A ring of 20 squares around 1/3 of a flux quantum

· A B C D E F
G H ○ ○ I J ·
K L M N O P ·
Q R S T · · ·

A flux f = 1/3 threads the hole ○, and the lettered unit squares are field-free, with Neumann walls. Bound the lowest eigenvalue λ₁ of the continuum magnetic Laplacian.

Bounds, including those on the difference between two levels, are rounded outwards (lower ones down, upper ones up). Gaps and that difference come from the printed bounds.

For an upper bound, let ψ have constant modulus, and let its phase change only across the strips from the hole to the outside: B and C of length 1; GH, IJ, MS and NT of length 2. They add like resistors, to Σ1/length = 4, so λ₁ ≤ (2π/3)²/(20×4) ≤ 0.0549.

From below, split ψ into its means on the squares and a remainder, which costs at least π². That gives 1/λ₁ ≤ 1/a + 1/π², where a is the lowest level of the squares' graph Laplacian, with the phase 2π/3 on LM and RS. Less 0.025, that matrix has these Gaussian pivots:

square | neighbours | diagonal | pivot
A | B H | 1.975 | 1.975
B | A C | 1.975 | 1.469
C | B D | 1.975 | 1.294
D | C E I | 2.975 | 2.202
E | D F J | 2.975 | 2.521
F | E | 0.975 | 0.578
G | H K | 1.975 | 1.975
H | A G L | 2.975 | 1.654
I | D J O | 2.975 | 2.368
J | E I P | 2.975 | 1.576
K | G L Q | 2.975 | 2.311
L | H K M R | 3.975 | 2.616
M | L N S | 2.975 | 2.593
N | M O T | 2.975 | 2.589
O | I N P | 2.975 | 1.973
P | J O | 1.975 | 0.409
Q | K R | 1.975 | 1.390
R | L Q S | 2.975 | 1.372
S | M R T | 2.975 | 1.325
T | N S | 1.975 | 0.0012

All 20 are positive, so a > 0.025 and λ₁ ≥ 0.0249. On Crouzeix–Raviart triangles of diameter h:

h | edges | Liu's bound | linear Ritz | gap/Ritz | time
1 | 134 | 0.0274 | 0.0340 | 19% | 20 ms
1/2 | 508 | 0.0291 | 0.0318 | 8.5% | 40 ms
1/4 | 1976 | 0.0299 | 0.0310 | 3.5% | 90 ms
1/8 | 7792 | 0.03020 | 0.03062 | 1.4% | 0.5 s

Given Liu's bound on a higher level, Lehmann–Goerisch with quartic elements encloses two.

f | graph bound | given | λ₁ | λ₂ | strips' bound
1/10 | 0.00235 | λ₃ ≥ 0.455 | 0.002876 to 0.002877 | 0.1804 to 0.1805 | π²/2000 ≤ 0.00494
1/5 | 0.00934 | λ₃ ≥ 0.477 | 0.01136 to 0.01137 | 0.1596 to 0.1597 | π²/500 ≤ 0.0198
3/10 | 0.0204 | λ₃ ≥ 0.504 | 0.02495 to 0.02496 | 0.1329 to 0.1330 | 9π²/2000 ≤ 0.0445
1/3 | 0.0249 | λ₃ ≥ 0.513 | 0.03040 to 0.03041 | 0.1237 to 0.1238 | π²/180 ≤ 0.0549
2/5 | 0.0344 | λ₃ ≥ 0.527 | 0.04197 to 0.04198 | 0.1064 to 0.1065 | π²/125 ≤ 0.0790
9/20 | 0.0410 | λ₃ ≥ 0.533 | 0.04981 to 0.04982 | 0.09611 to 0.09612 | 81π²/8000 ≤ 0.1000
1/2 | 0.0441 | λ₃ ≥ 0.536 | 0.05344 to 0.05345 | 0.09163 to 0.09164 | π²/80 ≤ 0.124

At f = 1/2 they avoid crossing by 0.0381 to 0.0382, and the lower quartic state has these probabilities, in percent and uncertified:

  · 1.7 0.3 0.6 2.8 4.3 4.9
5.1 4.0   ○   ○ 4.4 5.0   ·
6.2 6.3 6.9 6.8 5.9 5.7   ·
7.1 7.2 7.4 7.4   ·   ·   ·